Josephson array at offset charge 1/3 on the diamond lattice: moment bootstrap

On the infinite diamond lattice, each site has a phase θ and an integer charge n = −i∂/∂θ. A site has 4 neighbours. With ν = n − 1/3 and θ_ij = θ_i − θ_j,
H = ½ Σ ν_i² − 0.1 Σ_⟨ij⟩ cos θ_ij.
Bound the ground-state energy per site, e.

Bounds and proved ranges are rounded outwards (lower ends down, upper ends up). Gaps come from the rounded bounds.

A first lower bound is an uncertainty relation. Let C + iS = 0.1 Σ_j exp i(θ − θ_j) around a site, so that C² + S² ≤ 0.16. For A = ν − i(3/4)S, A†A ≥ 0 reads ν² ≥ ¾C − (9/16)S². A site's energy is at least ½ν² − ½C ≥ (9/32)C² − (1/8)C − 0.045, so e ≥ −53/900. Using instead ν² ≥ 1/9 and C ≤ 0.4 gives −13/90.

Trial states give the upper bounds 0.04806 from a mean-field product with ⟨n⟩ = 0.15 and |⟨exp iθ⟩| = 0.46; 0.04581 from a product of clusters of 4 sites.

The bootstrap works with the moments of a large periodic lattice's ground state, which stays a ground state when averaged over the space group, complex conjugation and the global phase. Let 1 be a neighbour of site 0, with a prime for another such neighbour, and average over the choices. Products are Weyl-ordered. Then
e = ½⟨ν²⟩ − 0.2⟨cos(θ₀ − θ₁)⟩.
Minimizing this under constraints that the ground state obeys gives a lower bound. For any operators O, the matrix ⟨O†O′⟩ is positive (positivity), and ⟨[H, O]⟩ = 0 (stationarity). As no O can lower the energy, the matrix G(O, O′) = ½⟨O†[H, O′] + O′†[H, O]⟩ is positive too (stability). For example,
⟨[H, ν₀ exp i(θ₀ − θ₁)]⟩ = −0.05 − 0.15⟨cos(θ₁ − θ₁′)⟩ − ⟨ν₀ν₁ cos(θ₀ − θ₁)⟩ + ⟨ν₀² cos(θ₀ − θ₁)⟩ + 0.05⟨cos(2θ₀ − 2θ₁)⟩ + 0.15⟨cos(2θ₀ − θ₁ − θ₁′)⟩ = 0
G(exp(iθ), exp(iθ)) = 1/2 + ⟨ν⟩
G(exp(−iθ), exp(−iθ)) = 1/2 − ⟨ν⟩
G(exp i(θ₀ − θ₁), exp i(θ₀ − θ₁)) = 1

The first rung is positivity for the operators 1, ν₀, and ν_j and exp ±iθ_0j for the 4 neighbours j of site 0. Later rungs add stationarity and stability, which grow with the moments in use, and these groups of operators (not counting any that the first rung has):
phases (17 operators): exp iθ within two steps
far (36 operators): ν and exp iθ_ij on bonds with an end within one step
two-step (36 operators): exp iθ_ik for two-step paths ijk that contain site 0
doubles (44 operators): exp 2iθ_ij on bonds at site 0, and exp ±i(θ_ji + θ_jk) for paths ijk that contain site 0
kicks (52 operators): exp iθ_i times 1, ν_i, ν_j or exp iθ_ij, and adjoints, on the same bonds
currents (16 operators): ν_i exp ±iθ_ij there
integers: ⟨O†N(N − 1)O′⟩ is positive for phase factors O, as N = n₀ or n₀ + n_j is a whole number
Each dual certificate is checked in interval arithmetic. Its residual is controlled by a priori bounds from ⟨ν²⟩ ≤ 0.52, which holds because e is at most the energy of n = 0.

Each row keeps the earlier constraints. Where there was a choice, the first column shows the gap that each candidate would leave, and the best was taken. Gaps to 0.04581 are relative to the best trial state's gain over the state n = 0, which is 1/18 − 0.04581 ≈ 0.00975.
gap if added | added | moments | largest matrix | e ≥ | gap | seconds (other candidates excluded)
– | first rung | 10 | 14 | −0.04228 | 903% | 0.02
phases 903%, far 866%, two-step 770%, doubles 745%, kicks 652%, currents 654%, integers 565%, stationarity 903%, stability 903% | integers | 36 | 14 | −0.00932 | 565% | 0.02
phases 541%, far 527%, two-step 437%, doubles 442%, kicks 229%, currents 225%, stationarity 473%, stability 565% | currents | 39 | 30 | 0.02385 | 225% | 0.03
phases 212%, far 203%, two-step 171%, doubles 208%, kicks 212%, stationarity 212%, stability 225% | two-step | 118 | 66 | 0.02912 | 171% | 0.1
phases 171%, far 163%, doubles 163%, kicks 171%, stationarity 167%, stability 171% | far | 171 | 102 | 0.02993 | 163% | 0.2
phases 163%, doubles 155%, kicks 163%, stationarity 155%, stability 163% | doubles | 267 | 146 | 0.03072 | 155% | 0.6
phases 155%, kicks 155%, stationarity 135%, stability 155% | stationarity | 267 | 146 | 0.03269 | 135% | 0.6
phases 135%, kicks 135%, stability 135% | phases | 267 | 146 | 0.03269 | 135% | 0.8
kicks 135%, stability 135% | kicks | 267 | 146 | 0.03269 | 135% | 0.8
– | stability | 291 | 146 | 0.03269 | 135% | 0.9
The last rung has 19 stationarity equations. Its gap is 597% without integers, 186% without currents, 156% without two-step, 155% without stationarity, 149% without doubles, 146% without far and still 135% without any one of phases, kicks or stability.

Some optimal moments of the first and last rungs follow. They are uncertified, and quantities at an optimum use their unrounded values. Extremizing a moment on the last rung, with the energy held below the best trial state's, proves a range for it. A dash marks a first-rung moment that isn't in e.
moment | first rung | last rung | proved range
⟨ν⟩ | – | −0.17 | −0.34 to 0.06
⟨ν²⟩ | 0.06 | 0.19 | 0.12 to 0.27
⟨cos(θ₀ − θ₁)⟩ | 0.37 | 0.31 | 0.08 to 0.45
⟨ν₀ν₁⟩ | – | 0.01 | −0.12 to 0.11
⟨cos(2θ₀ − 2θ₁)⟩ | – | 0.01 | −0.06 to 0.08
The bounds leave open whether the mean charge ⟨n⟩ = ⟨ν⟩ + 1/3 is exactly 0. In all, 0.03269 ≤ e ≤ 0.04581.

With integers, currents, two-step, far and doubles added, at other Josephson couplings:
factor | e ≥ | trial state's e | ⟨ν⟩
1/4 | 0.054916 | 0.054933 | −0.33337 to −0.33287
1/2 | 0.05268 | 0.05308 | −0.334 to −0.312
2 | −0.056 | −0.025 | −0.31 to 0.23
4 | −0.280 | −0.230 | −0.32 to 0.32